Charge transfer with three strictly correlated electrons on 9 sites of a face-centred cubic lattice

A finite lattice model has three electrons, at most one per site. With coordinates in units of 1/√2, the sites are A (2,2,0), B (1,0,1), C (2,1,1), D (1,2,1), E (3,2,1), F (0,0,2), G (1,1,2), H (2,2,2), J (0,1,3). The Coulomb pair energy 120/r is rounded to w = 120, 85, 69, 60, 49, 45 at squared distances r² = 1, 2, 3, 4, 6, 7. For 0 ≤ x ≤ 0.4 the mean occupations are ρ = A 0.3, B 0.4 − x, C 1 − x, D 0.3, E 0.3, F 0.05 + x, G 0.3, H 0.3, J 0.05 + x. A plan is a mixture of configurations (lists of occupied sites) with these means, and V(x) is the least mean repulsion of any plan.

The pair energies are
   B   C   D   E   F   G   H   J
A 69 120 120 120  49  69  85  45
B    120  85  60 120 120  69  69
C        120 120  69 120 120  60
D             85  69 120 120  69
E                 45  69 120  45
F                    120  60 120
G                        120 120
H                             69

Lower bounds. For a potential u on the sites, let c be the least of repulsion minus summed u over the 84 configurations. Averaging over a plan gives V(x) ≥ c + Σ u_i ρ_i(x), a line of slope u_F + u_J − u_B − u_C. Each u below is optimal at the stated x, and a configuration that attains c is in brackets.
1. At x = 0, u = (76, 75, 170, 100, 76, 9, 84, 85, 0) has c = 309 − 330 = −21 (ACG) and Σuρ = 326.75 − 236x, so V ≥ 305.75 − 236x.
2. At x = 0.4, u = (16, 15, 71, 40, 16, 0, 80, 40, 0) has c = 225 − 87 = 138 (ACJ) and Σuρ = 134.6 − 86x, so V ≥ 272.6 − 86x.
3. Lines 1 and 2 cross at x ≈ 0.22, where u = (41, 40, 100, 65, 41, 7, 84, 58, 0) has c = 223 − 139 = 84 (ABH) and Σuρ = 203.05 − 133x, so V ≥ 287.05 − 133x.
4. Lines 1 and 3 cross at x ≈ 0.18, where u = (76, 67, 162, 100, 76, 7, 84, 93, 0) has c = 223 − 236 = −13 (ABH) and Σuρ = 317.85 − 222x, so V ≥ 304.85 − 222x.
5. Lines 2 and 3 cross at x ≈ 0.31, where u = (25, 24, 80, 49, 21, 9, 84, 40, 0) has c = 309 − 189 = 120 (ACG) and Σuρ = 155.75 − 95x, so V ≥ 275.75 − 95x.
6. Lines 1 and 4 cross at x ≈ 0.06, where u = (76, 69, 164, 100, 76, 9, 84, 91, 0) has c = 309 − 324 = −15 (ACG) and Σuρ = 320.15 − 224x, so V ≥ 305.15 − 224x.
7. Lines 3 and 5 cross at x ≈ 0.30, where u = (41, 40, 100, 65, 41, 9, 84, 56, 0) has c = 309 − 225 = 84 (ACG) and Σuρ = 202.55 − 131x, so V ≥ 286.55 − 131x.

Upper bounds. At both ends, and wherever the highest line changes, a plan attains it:
x = 0: 0.3 ACG + 0.3 BCH + 0.2 CDE + 0.1 BCE + 0.05 CDF + 0.05 CDJ costs 0.3·309 + 0.3·309 + 0.2·325 + 0.1·300 + 0.05·258 + 0.05·249 = 305.75.
Lines 1 and 6, x = 0.6/12 = 0.05: 0.3 BCH + 0.2 ACG + 0.15 CDE + 0.1 ACJ + 0.1 CDF + 0.1 CEG + 0.05 BDE costs 0.3·309 + 0.2·309 + 0.15·325 + 0.1·225 + 0.1·258 + 0.1·309 + 0.05·230 = 293.95.
Lines 6 and 4, x = 0.3/2 = 0.15: 0.2 ACG + 0.2 CFH + 0.15 BDE + 0.1 ACJ + 0.1 BCH + 0.1 CDJ + 0.1 CEG + 0.05 CDE costs 0.2·309 + 0.2·249 + 0.15·230 + 0.1·225 + 0.1·309 + 0.1·249 + 0.1·309 + 0.05·325 = 271.55.
Lines 4 and 3, x = 17.8/89 = 0.2: 0.25 CFH + 0.15 ACG + 0.15 BDE + 0.15 CDJ + 0.15 CEG + 0.1 ACJ + 0.05 ABH costs 0.25·249 + 0.15·309 + 0.15·230 + 0.15·249 + 0.15·309 + 0.1·225 + 0.05·223 = 260.45.
Lines 3 and 7, x = 0.5/2 = 0.25: 0.3 CFH + 0.2 ACJ + 0.1 ACG + 0.1 BDE + 0.1 CDJ + 0.1 DEG + 0.05 BEG + 0.05 CEG costs 0.3·249 + 0.2·225 + 0.1·309 + 0.1·230 + 0.1·249 + 0.1·274 + 0.05·249 + 0.05·309 = 253.8.
Lines 7 and 5, x = 10.8/36 = 0.3: 0.3 ACJ + 0.3 CFH + 0.2 DEG + 0.1 BEG + 0.05 CDF + 0.05 CDJ costs 0.3·225 + 0.3·249 + 0.2·274 + 0.1·249 + 0.05·258 + 0.05·249 = 247.25.
Lines 5 and 2, x = 3.15/9 = 0.35: 0.25 ACJ + 0.25 CFH + 0.15 CDJ + 0.15 DEG + 0.1 EFG + 0.05 AFH + 0.05 BEG costs 0.25·225 + 0.25·249 + 0.15·249 + 0.15·274 + 0.1·234 + 0.05·194 + 0.05·249 = 242.5.
x = 0.4: 0.2 ACJ + 0.2 CDJ + 0.2 CFH + 0.15 EFG + 0.1 AFH + 0.1 DEG + 0.05 EGJ costs 0.2·225 + 0.2·249 + 0.2·249 + 0.15·234 + 0.1·194 + 0.1·274 + 0.05·234 = 238.2.
Mixing neighbouring plans attains it in between, so V is exact throughout. Its greatest sag below its end-to-end chord is 11.53, and relative to that the largest gap was 35% with 2 lines, 14% with 3, 3.3% with 4, 1.5% with 5 and 0.82% with 6.

At a kink two potentials are optimal, so their difference stops a combination of counts n from fluctuating:
x | slope | in every optimal plan
0.05 | −236 → −224 | n(H) − n(BC) = −1
0.15 | −224 → −222 | n(H) − n(BCF) = −1
0.2 | −222 → −133 | 35n(FGJ) + 8n(B) − 27n(C) = 8, and also n(BC) = 1
0.25 | −133 → −131 | n(F) − n(H) = 0
0.3 | −131 → −95 | 4n(FGJ) − n(CE) = 3
0.35 | −95 → −86 | 9n(HJ) + 5n(G) + 4n(E) = 9, and also n(EHJ) = 1
For any bias b between −222 and −133, V(x) − bx is least at x = 0.2.